Squares of differential operators for a quartic dispersion

(a) On the line, with p = −i d/dx, let H = p⁴ + (1/2)x⁴ − (1/2)x². Enclose E₀, the infimum of ⟨H⟩.
(b) As in (a), with H = p⁴ + 3x⁴ − (1/2)x².
(c) As in (a), with H = p⁴ + 6x⁴ − (1/2)x².

Bounds are rounded outwards (lower ones down, upper ones up). Gaps and percentages come from the rounded numbers as printed.

(a) H is real, so take ψ real. Products are reduced by parts: ∫fψψ′ = −½∫f′ψ², ∫fψ′ψ″ = −½∫f′ψ′² and ∫fψψ″ = ∫(½f″ψ² − fψ′²).

The squares
  ‖ψ″ + (1/3)ψ‖² = ⟨p⁴ − (2/3)p² + 1/9⟩
  (1/2)‖x²ψ − (2/3)ψ‖² = ⟨(1/2)x⁴ − (2/3)x² + 2/9⟩
  (2/3)‖ψ′ + (1/2)xψ‖² = ⟨(2/3)p² + (1/6)x² − 1/3⟩
add up to ⟨H⟩, so E₀ ≥ 0.

Mixing xψ′ into the squares does better:
  ‖ψ″ + (7/10)x²ψ + (47/40)xψ′ + (21/40)ψ‖² = ⟨p⁴ − (31/1600)px²p − (89/40)p² + (49/100)x⁴ − (693/400)x² + 847/800⟩
  (1/100)‖x²ψ + (1/4)xψ′ − (7/4)ψ‖² = ⟨(1/1600)px²p + (1/100)x⁴ − (17/400)x² + 7/200⟩
  (3/160)‖xψ′ + (2/3)ψ‖² = ⟨(3/160)px²p − 1/240⟩
  (89/40)‖ψ′ + (67/89)xψ‖² = ⟨(89/40)p² + (4489/3560)x² − 67/40⟩
  (5/356)‖xψ‖² = ⟨(5/356)x²⟩
These add up to ⟨H − 281/480⟩, so E₀ ≥ 281/480 > 0.585.

The state e^(−3x²/8) has ⟨p⁴⟩ = 27/64, ⟨x⁴⟩ = 4/3 and ⟨x²⟩ = 2/3, so E₀ ≤ 27/64 + 2/3 − 1/3 = 145/192 < 0.756.

The state (1 + x²/3)e^(−7x²/12) has ⟨p⁴⟩ = 637/1584, ⟨x⁴⟩ = 9/7 and ⟨x²⟩ = 53/77, so E₀ ≤ 637/1584 + 9/14 − 53/154 = 7771/11088 < 0.701.

So 0.585 ≤ E₀ ≤ 0.701, a gap of 15% of the height above the least value of H's Weyl symbol (0.798). Numerically (uncertified) E₀ ≈ 0.6727. On the same scale the lower bounds 0.000 and 0.585 miss it by 84% and 11%, and the upper bounds 0.756 and 0.701 by 10% and 3.5%.

(b) The squares
  ‖ψ″ + (2/3)ψ‖² = ⟨p⁴ − (4/3)p² + 4/9⟩
  3‖x²ψ − (4/9)ψ‖² = ⟨3x⁴ − (8/3)x² + 16/27⟩
  (4/3)‖ψ′ + (5/4)xψ‖² = ⟨(4/3)p² + (25/12)x² − 5/3⟩
  (1/12)‖xψ‖² = ⟨(1/12)x²⟩
add up to ⟨H − 17/27⟩, so E₀ ≥ 17/27 > 0.629.

Mixing xψ′ into the squares does better:
  ‖ψ″ + (43/25)x²ψ + (46/25)xψ′ + (23/25)ψ‖² = ⟨p⁴ − (34/625)px²p − (92/25)p² + (1849/625)x⁴ − (3956/625)x² + 1621/625⟩
  (26/625)‖x²ψ + (11/13)xψ′ − (7/13)ψ‖² = ⟨(242/8125)px²p + (26/625)x⁴ − (94/625)x² + 252/8125⟩
  (8/325)‖xψ′ + (1/4)ψ‖² = ⟨(8/325)px²p − 3/650⟩
  (92/25)‖ψ′ + (117/92)xψ‖² = ⟨(92/25)p² + (13689/2300)x² − 117/25⟩
  (13/460)‖xψ‖² = ⟨(13/460)x²⟩
These add up to ⟨H − 103/50⟩, so E₀ ≥ 103/50 = 2.06.

The state e^(−2x²/3) has ⟨p⁴⟩ = 4/3, ⟨x⁴⟩ = 27/64 and ⟨x²⟩ = 3/8, so E₀ ≤ 4/3 + 81/64 − 3/16 = 463/192 < 2.412.

The state (1 + x²/2)e^(−x²) has ⟨p⁴⟩ = 105/83, ⟨x⁴⟩ = 537/1328 and ⟨x²⟩ = 127/332, so E₀ ≤ 105/83 + 1611/1328 − 127/664 = 3037/1328 < 2.287.

So 2.060 ≤ E₀ ≤ 2.287, a gap of 10% of the height above the least value of H's Weyl symbol (2.25). Numerically (uncertified) E₀ ≈ 2.2244. On the same scale the lower bounds 0.629 and 2.060 miss it by 71% and 7.3%, and the upper bounds 2.412 and 2.287 by 8.3% and 2.8%.

(c) The squares
  ‖ψ″ + (3/4)ψ‖² = ⟨p⁴ − (3/2)p² + 9/16⟩
  6‖x²ψ − (1/3)ψ‖² = ⟨6x⁴ − 4x² + 2/3⟩
  (3/2)‖ψ′ + (3/2)xψ‖² = ⟨(3/2)p² + (27/8)x² − 9/4⟩
  (1/8)‖xψ‖² = ⟨(1/8)x²⟩
add up to ⟨H − 49/48⟩, so E₀ ≥ 49/48 > 1.02.

Mixing xψ′ into the squares does better:
  ‖ψ″ + (61/25)x²ψ + (11/5)xψ′ + (28/25)ψ‖² = ⟨p⁴ − (1/25)px²p − (111/25)p² + (3721/625)x⁴ − (6649/625)x² + 2294/625⟩
  (29/625)‖x²ψ + (20/29)xψ′ − (33/29)ψ‖² = ⟨(16/725)px²p + (29/625)x⁴ − (126/625)x² + 1749/18125⟩
  (13/725)‖xψ′ + (9/13)ψ‖² = ⟨(13/725)px²p − 36/9425⟩
  (111/25)‖ψ′ + (169/111)xψ‖² = ⟨(111/25)p² + (28561/2775)x² − 169/25⟩
  (53/1110)‖xψ‖² = ⟨(53/1110)x²⟩
These add up to ⟨H − 974/325⟩, so E₀ ≥ 974/325 > 2.99.

The state e^(−3x²/4) has ⟨p⁴⟩ = 27/16, ⟨x⁴⟩ = 1/3 and ⟨x²⟩ = 1/3, so E₀ ≤ 27/16 + 2 − 1/6 = 169/48 < 3.53.

The state (1 + 2x²/3)e^(−7x²/6) has ⟨p⁴⟩ = 637/396, ⟨x⁴⟩ = 9/28 and ⟨x²⟩ = 53/154, so E₀ ≤ 637/396 + 27/14 − 53/308 = 212/63 < 3.37.

So 2.99 ≤ E₀ ≤ 3.37, a gap of 12% of the height above the least value of H's Weyl symbol (3.27). Numerically (uncertified) E₀ ≈ 3.258. On the same scale the lower bounds 1.02 and 2.99 miss it by 68% and 8.2%, and the upper bounds 3.53 and 3.37 by 8.3% and 3.4%.